Ground state of 9 logarithmic charges on the interval (0, 1) beside 2 fixed charges

9 classical unit charges move on the interval (0, 1), with the pair energy −ln|x − x′|. Each also has the energy U(x) = −(3/2) ln|x| − (3/2) ln|x − 1|, from a charge 3/2 fixed at 0 and a charge 3/2 fixed at 1. Find the lowest energy E₀, and how close small clusters come to it from below.

Bounds are rounded outwards (lower ones down, upper ones up). Gaps come from the printed bounds.

With the order fixed, every term is convex, so the energy lies above its tangent plane and a stationary point is that sector's minimum. Following Stieltjes, let y = Π(x − x_i). The force on x_i from the other mobile charges is y″/(2y′), and must equal U′ = −(3/2)/x − (3/2)/(x − 1). So (x² − x)y″ + (6x − 3)y′ vanishes at all 9 zeros of y, and is a multiple of y. The leading power fixes the factor as 126.

The operator acts as x ↦ 6x − 3, x² ↦ 14x² − 8x, x³ ↦ 24x³ − 15x², x⁴ ↦ 36x⁴ − 24x³, x⁵ ↦ 50x⁵ − 35x⁴, x⁶ ↦ 66x⁶ − 48x⁵, x⁷ ↦ 84x⁷ − 63x⁶, x⁸ ↦ 104x⁸ − 80x⁷, x⁹ ↦ 126x⁹ − 99x⁸. Matching powers from the top, each coefficient is the one before times −9/2, −40/21, −21/20, −12/19, −7/18, −4/17, −15/112, −1/15, −1/42, so y is proportional to the shifted Jacobi polynomial 9044x⁹ − 40698x⁸ + 77520x⁷ − 81396x⁶ + 51408x⁵ − 19992x⁴ + 4704x³ − 630x² + 42x − 1, with zeros at 0.05, 0.129, 0.236, 0.363, 0.5, 0.637, 0.764, 0.871, 0.95.

The energy needs only symmetric functions. The discriminant Π(x_i − x_j)² is 2⁻¹⁰·3⁹·7⁻⁸·17⁻¹¹·19⁻¹³, while |y(0)| = 2⁻²·7⁻¹·17⁻¹·19⁻¹ and |y(1)| = 2⁻²·7⁻¹·17⁻¹·19⁻¹. So
E₀ = 11 ln 2 − 4.5 ln 3 + 7 ln 7 + 8.5 ln 17 + 9.5 ln 19,
which lies between 68.356718 and 68.356719.

Cluster bounds, for comparison. Averaging over all subsets of m charges, E is 72/(m(m − 1)) times the mean energy of a subset in the weaker field tU, with t = (m − 1)/8. The same equation gives a subset's minimum, here for some of the m. The last column is the gap per pair, relative to the unit coupling.
m | t | polynomial | best positions | minimum | factor | lower bound | gap
2 | 1/8 | 28x² − 28x + 3 | 0.122, 0.878 | 1.11740 | 36 | 40.226 | 78%
3 | 1/4 | 24x³ − 36x² + 14x − 1 | 0.092, 0.5, 0.908 | 4.37803 | 12 | 52.536 | 44%
4 | 3/8 | 3248x⁴ − 6496x³ + 4200x² − 952x + 51 | 0.076, 0.334, 0.666, 0.924 | 9.71137 | 6 | 58.268 | 28%
6 | 5/8 | 327488x⁶ − 982464x⁵ + 1131760x⁴ − 626080x³ + 169260x² − 19964x + 713 | 0.061, 0.2, 0.394, 0.606, 0.8, 0.939 | 26.72302 | 12/5 | 64.135 | 12%
8 | 7/8 | … | 0.052, 0.146, 0.273, 0.422, 0.578, 0.727, 0.854, 0.948 | 52.31530 | 9/7 | 67.262 | 3.0%